N-representability conditions along a potential curve: starting from 4 electrons in 5 orbitals of the singlet [CH3][Al]

We compare three geometries.
A. The singlet CH₃Al (SMILES [CH3][Al]). Its heavy atoms lie along y. Bond lengths in Å: C–Al 2.01.
B. The singlet CH₃Al, with its C–Al bond stretched from 2.01 to 4.00 Å. Its heavy atoms lie along y.
C. The singlet CH₃Al, with its C–Al bond stretched from 2.01 to 4.90 Å. Its heavy atoms lie along y.

We keep 4 electrons in 5 atom-centred combinations of RHF/6-31G orbitals, and freeze the other 18. They are 1 = sp(C→Al), 2 = sp(Al→C), 3 = s(Al), 4 = px(Al), 5 = pz(Al). At B, 2 = p(Al→C). At C, 2 = p(Al→C).

H = Σ h_pq E_pq + ½ Σ (pq|rs)(E_pq E_rs − δ_qr E_ps), where E_pq = a_p†a_q + b_p†b_q, and a and b annihilate up and down electrons. Our bounds are for this finite model, defined by these rounded integrals, with h_pq = h_qp, (pq|rs) = (qp|rs) = (rs|pq) and all others zero. All energies are in millihartree. H leaves out the nuclear repulsion and the frozen electrons' energy, which change with the geometry, so only the gaps can be compared between geometries. Each integral is given at A/B/C.
h11 = −1391/−967/−895, h22 = −1068/−926/−888, h33 = −1182/−1157/−1133, h44 = −1008/−905/−877, h55 = −1008/−905/−877, h12 = −272/−33/−17, h13 = −45/−1/3, h23 = −133/−57/−36
(11|11) = 716/598/593, (11|22) = 334/181/144, (11|33) = 218/144/119, (11|44) = 246/143/117, (11|55) = 246/143/117, (22|22) = 360/296/287, (22|33) = 305/303/301, (22|44) = 298/268/265, (22|55) = 298/268/265, (33|33) = 362/362/362, (33|44) = 308/318/318, (33|55) = 308/318/318, (44|44) = 313/312/312, (44|55) = 277/277/277, (55|55) = 313/312/312
(12|12) = 14/5/3, (13|13) = 3/1/1, (14|14) = 1/0/0, (15|15) = 1/0/0, (23|23) = 43/61/61, (24|24) = 28/17/17, (25|25) = 28/17/17, (34|34) = 63/68/68, (35|35) = 63/68/68, (45|45) = 18/18/18
(11|12) = 13/−2/−4, (11|13) = −21/−3/−1, (11|23) = 53/31/21, (22|12) = 25/−5/−7, (22|13) = 2/−3/−2, (22|23) = 34/15/9, (33|12) = 1/−11/−10, (33|13) = 9/−3/−2, (33|23) = −18/−9/−6, (44|12) = 8/−7/−7, (44|13) = 1/−3/−2, (44|23) = 17/4/2, (55|12) = 8/−7/−7, (55|13) = 1/−3/−2, (55|23) = 17/4/2
(12|13) = 0/1/0, (12|23) = 12/3/1, (13|23) = −7/−5/−5, (14|24) = −1/−1/−1, (14|34) = −2/−1/0, (15|25) = −1/−1/−1, (15|35) = −2/−1/0, (24|34) = 21/6/3, (25|35) = 21/6/3

We want one set of conditions that bounds the energy E of the lowest singlet well at all three geometries. Which are needed where? The variational 2-RDM (two-electron reduced density matrix) lower bound, or bootstrap, is a semidefinite program. Its unknowns are the one- and two-body moments (expectation values), and it minimizes ⟨H⟩ under conditions that the true state meets. The moments that it finds, the minimizer, need not be those of any state. They can be taken real, and averaged over spin rotations and the changes of orbitals' signs that leave H unchanged. We start with the sum rules ⟨N⟩ = 4, ⟨E_pq N⟩ = 4⟨E_pq⟩ and ⟨S²⟩ = 0, and with ⟨O†O⟩ ≥ 0 for every O that removes two electrons (the P condition), adds two (Q) or moves one (G). At each step we try further conditions, going on to larger ones, up to a limit, if none gains much. We shortlist them by their results, and from that list keep the cheapest that lowers the largest gap at least half as much as the best.

For orbital 1, say, α1 = a1†a1, β1 = b1†b1, α1′ = 1 − α1, n1 = E11, m1 = 2 − n1, q1 = n1 − 1, S1 is its spin, and z1 and s1 project on zero and single occupation. Numbers are computed in floating point unless they are called proved. Proved bounds are rounded outwards. Unproved energies and gains can be off by 1 in their last digit, as we round them so that they add up. Working uses the printed numbers, an expectation value given without working uses the unrounded moments, and a 0 may be a small number rounded.

The upper bounds come from trial states. Their main configurations are given as the number of electrons in each orbital, with their weights rounded down.
At A, the lowest singlet eigenvector is at −3588.162, with 11200 47.2%, 20200 42.6%, 02200 5.6%, 11020 1.0%, 11002 1.0%, 20020 0.85%.
At B, the lowest singlet eigenvector is at −2895.378, with 11200 77.1%, 20200 16.3%, 02200 2.0%, 11020 1.6%, 11002 1.6%, 12100 0.42%.
At C, the lowest singlet eigenvector is at −2805.534, with 11200 85.3%, 20200 9.2%, 11020 1.7%, 11002 1.7%, 02200 1.1%, 12100 0.22%.

Step 1. P, Q and G leave gaps of 1.552, 2.832 and 2.072.

We look at A. We show a few of the moments, rounded, in units of 10⁻⁴. We mostly pick ones that differ a lot from the trial state's, or that a test below depends on.
moment | meaning | trial state | minimizer
q1m3 | excess electrons in sp(C→Al) times holes in s(Al) | 304 | 128
q1n4 | excess electrons in sp(C→Al) times electrons in px(Al) | 141 | 61
q1n5 | excess electrons in sp(C→Al) times electrons in pz(Al) | 141 | 61
q2m3 | excess electrons in sp(Al→C) times holes in s(Al) | −248 | −124
E43² | a pair from s(Al) to px(Al) | −2811 | −2917
E53² | a pair from s(Al) to pz(Al) | −2811 | −2917
E13E21 | electrons from s(Al) to sp(C→Al) and from sp(C→Al) to sp(Al→C) | −553 | −410
Against the trial state, the minimizer changes the terms of H that move no electrons by −0.36. Among the others, it saves most on moving a pair from s(Al) to px(Al) (−0.67), then a pair from s(Al) to pz(Al) (−0.67), then a pair from s(Al) to sp(Al→C) (−0.53).

To find the numbered tests, we scan thousands of simple inequalities at the minimizer, and pick a few that it breaks, favouring short ones with a large estimated gain.

Erdahl's T2 condition is ⟨O†O + OO†⟩ ≥ 0 for any sum O of products of a creator followed by two annihilators. The three-body terms cancel.
(1) This tests the amplitude for moving an electron from s(Al) to sp(Al→C) with the T2 operators u = b3†a1a2, v = b3†a1a3 and w = b2†a1a3, writing (u,v) for ⟨u†v + vu†⟩.
(u,u) = ⟨α1α2β3′ + α1′α2′β3⟩ = ⟨1 − α1 − α2 − β3′ + α1α2 + α1β3′ + α2β3′⟩ = 10000 − 6911 − 3093 − 465 + 11 + 260 + 199 = 1
(v,v) = ⟨α1α3β3′ + α1′α3′β3⟩ = ⟨α3′ − α1α3′ + α1β3′ − α3′β3′⟩ = 465 − 268 + 260 − 449 = 8
(w,w) = ⟨α1β2′α3 + α1′β2α3′⟩ = ⟨α1 − α1β2 − α1α3′ + β2α3′⟩ = 6911 − 2515 − 268 + 199 = 4327
(u,v) = ⟨−a2†a3 + a2†a3α1 + a2†a3β3′⟩ = −150 + 126 + 0 = −24
(u,w) = ⟨−a2†b2†b3a3⟩ = 269
(v,w) = ⟨−b2†b3α1 + b2†b3α3′⟩ = −47 + 0 = −47
For O = 20u + 14v − w, (O,O) = 400(1) + 196(8) + 4327 + 560(−24) − 40(269) − 28(−47) = −16589, which is impossible. The trial state gives 359.

We look at B.
moment | meaning | trial state | minimizer
n4 | electrons in px(Al) | 389 | 616
n5 | electrons in pz(Al) | 389 | 616
z3 | s(Al) empty | 405 | 528
q1m3 | excess electrons in sp(C→Al) times holes in s(Al) | 134 | −189
E43² | a pair from s(Al) to px(Al) | −2720 | −3055
Against the trial state, the minimizer changes the terms of H that move no electrons by +4.63. Among the others, it saves most on moving a pair from s(Al) to px(Al) (−2.28), then a pair from s(Al) to pz(Al) (−2.28), then a pair from s(Al) to p(Al→C) (−2.05).

(2) X = α1 + β3′ − α3′ takes integer values, so X(X − 1) ≥ 0.
⟨½X(X − 1)⟩ = ⟨α3′ − α1α3′ + α1β3′ − α3′β3′⟩ = 546 − 242 + 209 − 528 = −15, which is impossible. The trial state gives 0.8.

(3) An orbital that is empty or doubly occupied acts as a spin ½ (Anderson's pseudospin), which adding a pair flips. W = ¼[(n1 − 1)(n3 − 1) − (E13² + E31²)] is a product of the pseudospins of sp(C→Al) and s(Al). It is ¼ or −¾ if neither is singly occupied, and otherwise 0. So W ≤ ¼(1 − s1).
⟨¼(1 − s1) − W⟩ = ⟨¼ − ¼ q1 − ¼ s1 + ¼ q1m3 + ½ E13²⟩ = 2500 − ¼(1567) − ¼(8029) + ¼(−189) + ½(−213) ≈ −53, which is impossible. The trial state gives 82. Mixing in 53/135 ≈ 39% of the trial state would repair it, so alone it can close at most that much of the gap.

We look at C.
moment | meaning | trial state | minimizer
s2 | p(Al→C) singly occupied | 8894 | 8593
q1m3 | excess electrons in sp(C→Al) times holes in s(Al) | 80 | −154
S1·S3 | spin correlation of sp(C→Al) and s(Al) | −17 | −90
E43² | a pair from s(Al) to px(Al) | −2739 | −3019
E21m3 | an electron from sp(C→Al) to p(Al→C), times holes in s(Al) | 418 | −643
Against the trial state, the minimizer changes the terms of H that move no electrons by +3.86. Among the others, it saves most on moving a pair from s(Al) to px(Al) (−1.90), then a pair from s(Al) to pz(Al) (−1.90), then a pair from s(Al) to p(Al→C) (−1.53).

(4) This tests the amplitude for moving an electron from sp(C→Al) to p(Al→C) with the T2 operators u = b3†a1b1, v = b3†a1b2 and w = b2†b1a3.
(u,u) = ⟨α1β1β3′ + α1′β1′β3⟩ = ⟨1 − α1 − β1 − β3′ + α1β1 + α1β3′ + β1β3′⟩ = 32
(v,v) = ⟨α1β2β3′ + α1′β2′β3⟩ = ⟨1 − α1 − β2 − β3′ + α1β2 + α1β3′ + β2β3′⟩ = 4314
(w,w) = ⟨β1β2′α3 + β1′β2α3′⟩ = ⟨β1 − β1β2 − β1α3′ + β2α3′⟩ = 5517
(u,v) = ⟨−b2†b1 + b2†b1α1 + b2†b1β3′⟩ = −850
(u,w) = ⟨a1†b2†b3a3⟩ = 420
(v,w) = 0
For O = 13u + 2v − w, (O,O) = 169(32) + 4(4314) + 5517 + 52(−850) − 26(420) − 4(0) = −26939, which is impossible. The trial state gives 11818.

T1 is like T2, but for products of three annihilators. Braces limit O to some orbitals. Three sets in braces give the orbitals for each of O's three factors. We can ask that a few orbitals have a positive reduced density matrix, with only the electron numbers and spins that the other orbitals can complete. Its higher moments are new unknowns, shared with any other condition on those orbitals.
A condition's cost is its number of Lagrange multipliers: one for an equation or inequality, and r(r + 1)/2 for each spin block with r rows, which makes 1000 for P, Q and G. Its gain is the rise in the bound when we add it and solve again.
To search for good orbitals for a type of condition, we estimate the gains of many choices at one geometry, solve with up to three of the most promising, and list the best at that geometry. Other candidates may just take the orbitals of a numbered test. In all we solve with 18 conditions, and list 12.
condition | cost | gain at A | gain at B | gain at C | largest gap
(1) alone | 1 | 0.638 | 0.196 | 0.008 | 2.636
(2) alone | 1 | 0.000 | 0.050 | 0.083 | 2.782
(3) alone | 1 | 0.000 | 0.101 | 0.111 | 2.731
(3) for every choice of orbitals | 20 | 0.000 | 0.101 | 0.111 | 2.731
(2) for every choice of orbitals | 20 | 0.000 | 0.063 | 0.084 | 2.769
(4) for every choice of orbitals | 60 | 0.000 | 0.234 | 0.264 | 2.598
T2 on {2,3}†{1}{1,2,3} | 65 | 0.718 | 1.093 | 0.725 | 1.739
T1 on {1}{4,5}{1,2,3} | 65 | 0.002 | 0.270 | 0.177 | 2.562
density matrix of {1,2,3} | 91 | 1.468 | 2.408 | 1.572 | 0.500
density matrices of {1,2,3} and {1,2,4} | 182 | 1.469 | 2.513 | 1.718 | 0.354
T2 on {2,3}†{1,2,3}{1,2,3} | 192 | 0.975 | 1.368 | 0.822 | 1.464
T1 on {1,3,4,5} | 220 | 0.241 | 0.327 | 0.052 | 2.505
We keep the density matrix of {1,2,3}, and the gaps become 0.084, 0.424 and 0.500.

Step 2. The largest gap is at C.
moment | meaning | trial state | minimizer
q2 | excess electrons in p(Al→C) | −808 | −940
S1·S4 | spin correlation of sp(C→Al) and px(Al) | 0 | −55
S1·S5 | spin correlation of sp(C→Al) and pz(Al) | 0 | −55
E43² | a pair from s(Al) to px(Al) | −2739 | −2859
E53² | a pair from s(Al) to pz(Al) | −2739 | −2859

(5) Let T = S1 + S4 + S5, the spin of sp(C→Al), px(Al) and pz(Al), and X = s1 − s4 − s5. If just 1 is singly occupied, X = 1 and a spin is left over, so T² ≥ ¾. Otherwise X ≤ 0. So T² ≥ ¾X.
⟨T² − ¾X⟩ = ⟨(3/2) s4 + (3/2) s5 + 2 S1·S4 + 2 S1·S5 + 2 S4·S5⟩ = (3/2)(55) + (3/2)(55) + 2(−55) + 2(−55) + 2(14) = −27, which is impossible. The trial state gives 0.

(6) This tests the spins and occupations of sp(C→Al), px(Al) and pz(Al) with the T2 operators u = b4†a1a4 and v = b5†a1a5.
(u,u) = ⟨α1α4β4′ + α1′α4′β4⟩ = ⟨β4 + α1α4 − α1β4 − α4β4⟩ = 242 + 108 − 144 − 214 = −8, which is already impossible
(v,v) = ⟨α1α5β5′ + α1′α5′β5⟩ = ⟨β5 + α1α5 − α1β5 − α5β5⟩ = 242 + 108 − 144 − 214 = −8, which is already impossible
(u,v) = ⟨−a4†b5†b4a5⟩ = 9
For O = u − v, (O,O) = −8 + (−8) − 2(9) = −34, which is impossible. The trial state gives 0.

We solve with 8 conditions, and list 6.
condition | cost | gain at A | gain at B | gain at C | largest gap
(5) alone | 1 | 0.000 | 0.110 | 0.184 | 0.316
(6) alone | 1 | 0.000 | 0.115 | 0.187 | 0.313
T1 on {1,2,3} | 37 | 0.000 | 0.000 | 0.000 | 0.500
T2 on {4,5}†{1}{4,5} | 46 | 0.000 | 0.192 | 0.279 | 0.232
T1 on {4,5}{4,5}{1,2,3,5} | 111 | 0.000 | 0.003 | 0.024 | 0.476
density matrices of {1,4,5} and {3,4,5} | 182 | 0.000 | 0.293 | 0.440 | 0.131
We keep (6) alone, and the gaps become 0.084, 0.309 and 0.313.

T2′ extends T2 by letting each of its two squares add its own single annihilators, on any of the same orbitals, to O.
The non-parallelity error, the largest gap less the smallest, has gone from 1.280 to 0.229. For comparison, P, Q and G would leave 0.342, 1.300 and 1.142 with all of T1 at a cost of 875, or 0.000, 0.002 and 0.003 with all of T2′ at a cost of 10455.

For the conditions that we kept, the Lagrange multipliers write H as a constant plus terms with nonnegative expectation values (a sum-of-squares certificate, too long to print). Rounding them and the trial states, checking in exact arithmetic and rounding the result outwards proves −3588.246 ≤ E(A) ≤ −3588.162, −2895.688 ≤ E(B) ≤ −2895.378 and −2805.847 ≤ E(C) ≤ −2805.533.
Evaluating the certificate in the trial state shows where the remaining gap at C is, rounded so as to add up: 0.009 in P, 0.290 in Q, 0.005 in G and 0.009 in the density matrix of {1,2,3}. The other condition has under 0.001.